Ising model on the stuffed honeycomb lattice, with J₁, J₁′, J₃ and J₃′

The infinite stuffed honeycomb lattice consists of the integer points (x, y), of type A where x − y is divisible by 3 and B elsewhere, with metric R² = x² + xy + y². Each site has a spin σ = ±1, and H = Σ J σᵢσⱼ, counting each pair once, with couplings labelled by symmetry class.

class | R² | example | pairs per site
1 | 1 | (0,0) to (1,0), A–B | 2
1′ | 1 | (1,0) to (0,1), B–B | 1
3 | 4 | (0,0) to (2,0), A–B | 2
3′ | 4 | (−1,0) to (1,0), B–B | 1

Bound the ground-state energy per site, E₀, for (J₁, J₁′, J₃, J₃′) = (6, 2, −3, 5), (−6, 4, 3, 4), (3, −1, −3, −2), (4, −3, −2, 2) and (4, −1, −2, 4).

With spatial averages C = ⟨σᵢσⱼ⟩, the energy per site is E = 2J₁C₁ + J₁′C₁′ + 2J₃C₃ + J₃′C₃′. An inequality that holds in every state of a small cluster can be averaged over all the cluster's symmetry images. That makes it a linear constraint on these moments in any configuration, periodic or not. Below, a, b, c, … are the values on a cluster's sites, in order, and brackets give the classes of their pairs. Each step adds a constraint that the last optimum violates, and minimizes E again. The steps were picked from a wider search, with the final certificate known.

For (6, 2, −3, 5), E = 12C₁ + 2C₁′ − 6C₃ + 5C₃′. Term by term, E ≥ −25 at the moments (C₁, C₁′, C₃, C₃′) = (−1, −1, 1, −1).
On the straight row a (−1,0), b (0,0), c (1,0) [ab, bc in class 1; ac in 3′], ⟨(a+b+c)²⟩ = 3 + 4C₁ + 2C₃′ ≥ 1, as the sum is odd, so L₁ = 1 + 2C₁ + C₃′ ≥ 0. It was −2 at the last optimum; now linear programming gives E ≥ −15 at (−1, −1, 1, 1).
On the equilateral triangle a (0,0), b (1,0), c (0,1) [ab, ac in 1; bc in 1′], (a+b+c)² ≥ 1 gives L₂ = 1 + 2C₁ + C₁′ ≥ 0. It was −2; now E ≥ −13 at (0, −1, 1, −1).
On (0,0), (2,0), (0,2) [ab, ac in 3; bc in 3′], (b+c−a)² ≥ 1 gives L₃ = 1 − 2C₃ + C₃′ ≥ 0. It was −2; now E ≥ −11 at (−1, 1, 1, 1).
On (0,0), (1,0), (2,0) [ab in 1; bc in 1′; ac in 3], (a+b−c)² ≥ 1 gives L₄ = 1 + C₁ − C₁′ − C₃ ≥ 0. It was −2; now E ≥ −9 at (−1/2, 0, 1/2, 0).
On a (0,0), b (1,0), c (2,0), d (0,1), e (1,1), f (2,1), g (0,2), add these lines, whose means follow the arrows:
  3ad + 2ef + ab + be + ce + de + eg → 10C₁
  bd + cf → 2C₁′
  −ag − 3ac → −4C₃
  cg + df → 2C₃′
  bf + fg − 2cd → 0, in a further class 2, with R² = 3
Over 2⁷ states the least sum is −6, so L₅ = 3 + 5C₁ + C₁′ − 2C₃ + C₃′ ≥ 0. It was −1/2; now E ≥ −25/3 at (−1/3, −1/3, 1/3, −1/3).
The certificate is E + 25/3 = 2L₁ + (2/3)L₂ + (5/3)L₃ + (4/3)L₅, in which no term is negative. From above, a search of periodic cells suggests σ = −1 only where 4x − y ≡ 0, 1, 2, 4, 7, 9, 10, 12, 16 mod 18 (18-site cell). Per cell 24 of 36, 12 of 18, 12 of 36 and 12 of 18 pairs are antiparallel, which matches the optimum, so E₀ = −25/3.
Relative to the ordering energy (a uniformly random configuration’s energy minus this one’s), 25/3, the gap went 200%, 80%, 56%, 32%, 8.0%, 0, and dropping one constraint reopens it to 20% (L₁), 3.2% (L₂), 32% (L₃) or 8.0% (L₅). For general couplings the multipliers are J₃ + J₃′ on L₁, (5J₁′ + 2J₃ + 2J₃′ − 2J₁)/3 on L₂, (2J₁′ + 2J₃′ − 2J₁ − J₃)/3 on L₃ and (2J₁ − 2J₁′ − 2J₃ − 2J₃′)/3 on L₅. Varying J₃ alone, the proof holds for −4 ≤ J₃ ≤ −1. Above −1 the structure is beaten by σ = +1 only where x − y ≡ 2 mod 3 (3-site cell), with moments (0, −1, 0, −1).

For (−6, 4, 3, 4), E = −12C₁ + 4C₁′ + 6C₃ + 4C₃′. With L₁ to L₅, E ≥ −26 at (1, −1, −1, −1).
On the sites of L₁, (a−b+c)² ≥ 1 gives L₆ = 1 − 2C₁ + C₃′ ≥ 0. It was −2; now E ≥ −18 at (1, −1, −1, 1).
On the sites of L₂, (b+c−a)² ≥ 1 gives L₇ = 1 − 2C₁ + C₁′ ≥ 0. It was −2; now E ≥ −14 at (0, −1, −1, −1).
On the sites of L₃, (a+b+c)² ≥ 1 gives L₈ = 1 + 2C₃ + C₃′ ≥ 0. It was −2; now E ≥ −10 at (1, 1, −1, 1).
On the sites of L₄, (a−b+c)² ≥ 1 gives L₉ = 1 − C₁ − C₁′ + C₃ ≥ 0. It was −2; now E ≥ −9 at (1/2, 0, −1/2, 0).
On the sites of L₅, add:
  −(ab + be + ce + de + eg) − 2ef − 3ad → −10C₁
  bd + cf → 2C₁′
  3ac + ag → 4C₃
  cg + df → 2C₃′
  bf + fg − 2cd → 0, in class 2
Over 2⁷ states the least sum is −6, so L₁₀ = 3 − 5C₁ + C₁′ + 2C₃ + C₃′ ≥ 0. It was −1/2; now E ≥ −26/3 at (1/3, −1/3, −1/3, −1/3).
The certificate is E + 26/3 = L₆ + (10/3)L₇ + (7/3)L₈ + (2/3)L₁₀. Take σ = −1 only where 4x − y ≡ 0, 1, 3, 4, 7, 12, 13, 16, 17 mod 18 (18-site cell). Per cell 12 of 36, 12 of 18, 24 of 36 and 12 of 18 pairs are antiparallel, which matches the optimum, so E₀ = −26/3.
Relative to the ordering energy, 26/3, the gap went 200%, 108%, 62%, 15%, 3.8%, 0, and dropping one constraint reopens it to 7.7% (L₆), 15% (L₇), 27% (L₈) or 3.8% (L₁₀). As C₃′ = −1/3 + L₆ + (2/3)L₇ + (2/3)L₈ − (2/3)L₁₀, any configuration within ε of E₀ has −1/3 − ε ≤ C₃′ ≤ −1/3 + ε.

For (3, −1, −3, −2), E = 6C₁ − C₁′ − 6C₃ − 2C₃′. With L₁ to L₁₀, E ≥ −29/3 at (−1/3, −1/3, 1, 1).
The certificate is E + 29/3 = (5/3)L₂ + (8/3)L₄ + (10/3)(1 − C₃) + 2(1 − C₃′). Take σ = −1 only where x + y ≡ 0 mod 2 (6-site cell). Per cell 8 of 12, 4 of 6, 0 of 12 and 0 of 6 pairs are antiparallel, which matches the optimum, so E₀ = −29/3.
Relative to the ordering energy, 29/3, dropping one constraint reopens the gap to 30% (L₄). Dropping just L₂ costs nothing. The simpler choice of σ = −1 on type A and σ = +1 on type B has moments (−1, 1, −1, 1), so the certificate's nonzero term is 1 − C₃ = 2, and it lies (10/3)·2 = 20/3 above the lower bound.

For (4, −3, −2, 2), E = 8C₁ − 3C₁′ − 4C₃ + 2C₃′. With L₁ to L₁₀, E ≥ −41/7 at (−3/7, 1/7, 3/7, −1/7).
On a (2,−1), b (0,0), c (1,0), d (2,0), e (3,0), f (0,1), g (1,1), k (2,1), l (−1,2), m (0,2), o (1,2), p (2,2), r (0,3), add:
  2(cg + dg + fg + gk + gm + go) + ac + ad + bc + bf + de + ek + fl + kp + lm + mr + op + or → 24C₁
  −(af + ak + bd + bm + ce + cl + dp + eo + fr + kr + lo + mp) → −12C₃
  2(co + dm + fk) → 6C₃′
Over 2¹³ states the least sum is −14, so L₁₁ = 7 + 12C₁ − 6C₃ + 3C₃′ ≥ 0. It was −8/7; now E ≥ −17/3 at (−2/3, 1/3, 0, 1/3).
The certificate is E + 17/3 = (3/2)L₁ + 3L₄ + (1/6)L₁₁. Take σ = −1 only where x − y ≡ 0, 2, 4, 5, 7, 9 mod 12 (12-site cell). Per cell 20 of 24, 4 of 12, 12 of 24 and 4 of 12 pairs are antiparallel, which matches the optimum, so E₀ = −17/3.
Relative to the ordering energy, 17/3, the gap went 3.4%, 0, and dropping one constraint reopens it to 18% (L₁), 35% (L₄) or 3.4% (L₁₁). For general couplings the multipliers are (J₁ − J₁′ + 3J₃ + J₃′)/2 on L₁, J₁ + J₃ − J₃′ on L₂, J₁ − J₁′ + J₃ − J₃′ on L₄ and (J₁′ + J₃′ − J₁ − 3J₃)/6 on L₁₁. Varying J₃′ alone, the proof holds for 1 ≤ J₃′ ≤ 2. Below 1 the structure is beaten by σ = −1 on type A and σ = +1 on type B, with moments (−1, 1, −1, 1). Above 2 it is beaten by σ = −1 only where 4x − y ≡ 0, 1, 2, 3, 5, 10 mod 12 (12-site cell), with moments (−1/3, 1/3, 1/3, −1/3).

For (4, −1, −2, 4), E = 8C₁ − C₁′ − 4C₃ + 4C₃′. With L₁ to L₁₁, E ≥ −17/3 at (−1/3, 1/3, 1/3, −1/3).
The certificate is E + 17/3 = (5/2)L₁ + L₃ + L₄ + (1/6)L₁₁. Take σ = −1 only where 4x − y ≡ 0, 1, 2, 3, 5, 10 mod 12 (12-site cell). Per cell 16 of 24, 4 of 12, 8 of 24 and 8 of 12 pairs are antiparallel, which matches the optimum, so E₀ = −17/3.
Relative to the ordering energy, 17/3, dropping one constraint reopens the gap to 29% (L₁), 24% (L₃), 12% (L₄) or 3.4% (L₁₁). For general couplings the multipliers are (2J₃ + 2J₃′ − J₁′)/2 on L₁, (J₃′ − J₁ − J₃)/2 on L₃, −J₁′ on L₄ and (J₁ + J₁′ − J₃ − J₃′)/6 on L₁₁. Varying J₃ alone, the proof holds for −9/2 ≤ J₃ ≤ −1. Below −9/2 the structure is beaten by σ = −1 only where x + y ≡ 0 mod 2 (6-site cell), with moments (−1/3, −1/3, 1, 1).

The searches whose results were kept took 0.6 s.